Band gap of a local-pseudopotential model of virtual-crystal InAs0.2Sb0.8 in the zincblende structure

The lattice is face-centred cubic (F4̄3m), with a = 6.39 Å. In conventional axes, a primitive cell has In at (0, 0, 0), and As0.2Sb0.8 at (1/4, 1/4, 1/4). Reciprocal vectors G = (h, j, l) have integer entries that are all even or all odd, and a position τ has phase G·τ = 2π(hτ₁ + jτ₂ + lτ₃).

In eV, an electron has H = 3.68 |k + G|² + V, where |G|² = h² + j² + l², with no spin–orbit coupling and no cutoff on G. V(G) is the mean of w exp(−iG·τ) over the two atoms' positions τ. The model's form factors w vanish except at these G and their images under symmetry:

G | G² | w of In | w of As0.2Sb0.8
(1, 1, 1) | 3 | −1.9 | −3.64
(2, 0, 0) | 4 | −1.37 | −2.73
(2, 2, 0) | 8 | 0.35 | −0.35
(3, 1, 1) | 11 | 0.76 | 0.38

The lowest four bands Eₙ(k) are filled. Bound the gap Δ = min E₅(k) − max E₄(k) over the whole zone.

Bounds on V, |k| and the bands are rounded outwards (lower ones down, upper ones up), and scaled squared distances up. Unless stated otherwise, percentages and bounds on Δ come from the printed numbers.

Each species' structure factor gives the Fourier coefficients:

G | count | Σ exp(−iG·τ), In | Σ exp(−iG·τ), As0.2Sb0.8 | V(G)
(1, 1, 1) | 8 | 1 | i | −0.95 − 1.82i
(2, 0, 0) | 6 | 1 | −1 | 0.68
(2, 2, 0) | 12 | 1 | 1 | 0
(3, 1, 1) | 24 | 1 | −i | 0.38 − 0.19i

With their counts, the sizes add up to about 30.7, and subdividing the cell proves V ≥ −14.8. Symmetry and time reversal leave 1/48 of the zone, a polyhedron with corners Γ = (0, 0, 0), L = (1/2, 1/2, 1/2), X = (1, 0, 0), U = (1, 1/4, 1/4), K = (3/4, 3/4, 0) and W = (1, 1/2, 0). There |k| ≤ 1.119, so beyond a cutoff H ≥ d(G) = 3.68(|G| − 1.119)² − 14.8. Once every d exceeds 12, the Ritz matrix minus Σ V|G⟩⟨G|V/(d − 12) over omitted waves (Schur) is a lower matrix, whose levels below 12 eV are lower bounds. Where a coarse search puts the edges, the two matrices give:

waves | next G² | least d | E₄ at Γ | E₅ at Γ
27 | 11 | 3 | ≤ 6.72, no lower bound | ≤ 7.23, no lower bound
59 | 16 | 16 | [6.01, 6.29] | [6.49, 6.81]
137 | 27 | 46 | [6.2347, 6.2434] | [6.7743, 6.7801]
283 | 43 | 94 | [6.240030, 6.240100] | [6.777806, 6.777865]

With 283 waves, the main points of the zone have these levels.

k | levels for V = 0 | lower bands, roughly | E₄ | E₅
Γ | 0, 11.04 (×8) | −3.7, 6.2, 6.2 | [6.24, 6.25] | [6.77, 6.78]
L | 2.76 (×2), 10.12 (×6) | −2.9, 2.0, 5.6 | [5.62, 5.63] | [7.74, 7.75]
X | 3.68 (×2), 7.36 (×4) | −2.6, 1.9, 4.7 | [4.71, 4.72] | [8.21, 8.22]
W | 4.60 (×4), 11.96 (×4) | −2.6, 2.0, 4.1 | [4.34, 4.35] | [10.57, 10.58]
U | 4.14 (×3), 7.82 (×2) | −2.6, 2.0, 4.0 | [4.97, 4.98] | [8.67, 8.68]

In between, H(k) − 3.68|k|² is affine in k. So on a tetrahedron, the top Ritz value in the centre's four valence states is convex, and its corner values bound E₄ from above. For E₅, add to the lower matrix a large multiple of the projector on the centre's four lowest states. That has rank four, so the least eigenvalue μ is still at most E₅. For any point c, μ − 3.68|k − c|² is concave in k, so its least value at the corners bounds the whole cell. With rounded entries, twelve tetrahedra give E₅ ≥ 6.52:

corners (worst 6 cells) | μ there | c | 3.68 × squared distance to c | least difference
Γ, (1/2, 0, 0), (1/2, 1/8, 1/8), (1/2, 1/4, 0) | 6.52, 8.74, 8.96, 9.30 | Γ | 0, 0.92, 1.04, 1.15 | 6.52
Γ, (1/4, 1/4, 1/4), (1/2, 1/8, 1/8), (1/2, 1/4, 0) | 6.53, 7.69, 8.94, 9.34 | Γ | 0, 0.69, 1.04, 1.15 | 6.53
Γ, (1/4, 1/4, 1/4), (3/8, 3/8, 0), (1/2, 1/4, 0) | 6.53, 7.73, 8.98, 9.35 | Γ | 0, 0.69, 1.04, 1.15 | 6.53
(1/2, 1/4, 0), L, U, W | 9.38, 7.01, 8.30, 10.15 | (0.52, 0.49, 0.49) | 1.10, 0.01, 1.28, 1.74 | 7.00
(1/2, 1/4, 0), L, K, W | 9.27, 7.02, 8.36, 10.15 | (0.5, 0.5, 0.49) | 1.12, 0.01, 1.35, 1.81 | 7.01
(1/2, 1/8, 1/8), L, U, (1/2, 1/4, 0) | 8.96, 7.11, 8.38, 9.28 | (0.52, 0.49, 0.49) | 0.99, 0.01, 1.28, 1.10 | 7.10

Conversely, E₄ ≥ 6.24003 at Γ and E₅ ≤ 6.777865 there too, so Δ ≤ 0.537835. The slack is the distance to that, as a share of its size. Now bisect the worst cell repeatedly, each half keeping its parent's bound if that is better. Here the corner values and distances aren't rounded.

tetrahedra | max E₄ ≤ | min E₅ ≥ | Δ ≥ | slack | time
3 + 3 | 9.16 | 6.05 | −3.11 | 678% | 0.5 s
12 + 12 | 7.26 | 6.52 | −0.74 | 238% | 2.6 s
50 + 50 | 6.39 | 6.74 | 0.35 | 35% | 10 s
200 + 200 | 6.2470 | 6.7778 | 0.5308 | 1.3% | 47 s
600 + 200 | 6.24035 | 6.77780 | 0.53745 | 0.072% | 62 s

So 0.53745 ≤ Δ ≤ 0.537835 eV in this model. Before rounding, the cutoff's uncertainty in the two levels behind the upper bound makes up 34% of this interval. Discarding the cells whose bounds rule them out puts the maximum within 0.12 of Γ and the minimum within 0.0017 of Γ, up to symmetry. The direct gap at Γ is at most 6.777865 − 6.24003 = 0.537835, and so within 0.000385 of Δ.

Measured from E₄ at Γ, band 5 at three of these points depends on the form factors as follows.

w set to 0 at | Γ | L | X
no shell | [0.52, 0.54] | [1.49, 1.51] | [1.96, 1.98]
G² = 3 | [0.00, 0.01] | [−0.69, −0.68] | [−3.04, −3.03]
G² = 4 | [0.20, 0.21] | [0.65, 0.66] | [0.96, 0.97]
G² = 11 | [0.00, 0.01] | [0.29, 0.30] | [1.26, 1.27]